Bazley's bounds for two anyons with statistics parameter 1/4 in a trap, with van der Waals repulsion

Two anyons in a plane gain the phase exp(iπα), α = 1/4, on exchange, and their wavefunction vanishes at contact. They have H = ½(p₁² + p₂² + r₁² + r₂²) + V in oscillator units, with V = 50/r⁶ at distance r. E is the lowest level with relative angular momentum α and an unexcited centre of mass.

Bounds are rounded outwards (lower ones down, upper ones up). Gaps come from the printed numbers.

Write the state as f(r) times the free r^(1/4) exp(−r²/4). On f, H = 9/4 + K + V, and means ⟨…⟩ have the weight r^(3/2) exp(−r²/2). Here Krᵏ = k rᵏ − k(k + 1/2) rᵏ⁻², so Kr² = −5 + 2r². ⟨Krᵏ⟩ = 0 gives ⟨r²⟩ = 5/2, ⟨r⁴⟩ = 45/4, ⟨r⁶⟩ = 585/8, ⟨r⁸⟩ = 9945/16 and ⟨r¹⁰⟩ = 208845/32.

K has eigenfunctions f₀ = 1 and f₁ = 1 − (2/5)r², at 0 and 2, and ⟨f₁²⟩ = ⟨1 − (4/5)r² + (4/25)r⁴⟩ = 1 − 2 + 9/5 = 4/5. If P projects on the first n, Schwarz's inequality gives Bazley's V ≥ P(PV⁻¹P)⁻¹P. K plus this smaller operator is an n × n matrix with all other levels untouched, so its levels are lower bounds. V⁻¹ = r⁶/50 needs
⟨f₀|r⁶|f₀⟩ = ⟨r⁶⟩ = 585/8
⟨f₀|r⁶|f₁⟩ = ⟨r⁶ − (2/5)r⁸⟩ = 585/8 − 1989/8 = −351/2
⟨f₁|r⁶|f₁⟩ = ⟨r⁶ − (4/5)r⁸ + (4/25)r¹⁰⟩ = 585/8 − 1989/4 + 41769/40 = 6201/10.
Normalized, V⁻¹ ≈ [[1.462, −3.924], [−3.924, 15.50]], which is inverted before rounding.
n = 1 gives the level 50/(585/8) ≈ 0.684 < 2, so E − 9/4 ≥ 0.683.
For n = 2, inverting and adding K gives [[2.1317, 0.5396], [0.5396, 2.2011]], with lowest eigenvalue 2.1664 − √(0.0347² + 0.5396²) ≈ 1.626 < 4, so E − 9/4 ≥ 1.625.

Against the weight's r^(3/2), ⟨r⁻⁶⟩ diverges, so first-order theory gives no upper bound. Here are the bounds on E − 9/4, with gaps relative to V's shift of this level, about 1.81.
n | lower | below the final upper bound
1 | 0.683 | 62%
2 | 1.625 | 10%
4 | 1.698 | 6.2%
8 | 1.761 | 2.7%
16 | 1.8080 | 0.13%
32 | 1.80970 | 0.035%
The last step divides the gap by 0.13/0.035 ≈ 3.7. Inner projections and Rayleigh–Ritz on 24 powers of r, odd ones included and the trial ones starting at r² (0.25 s), give 1.810305 ≤ E − 9/4 ≤ 1.810325. Altogether 4.060305 ≤ E ≤ 4.060325.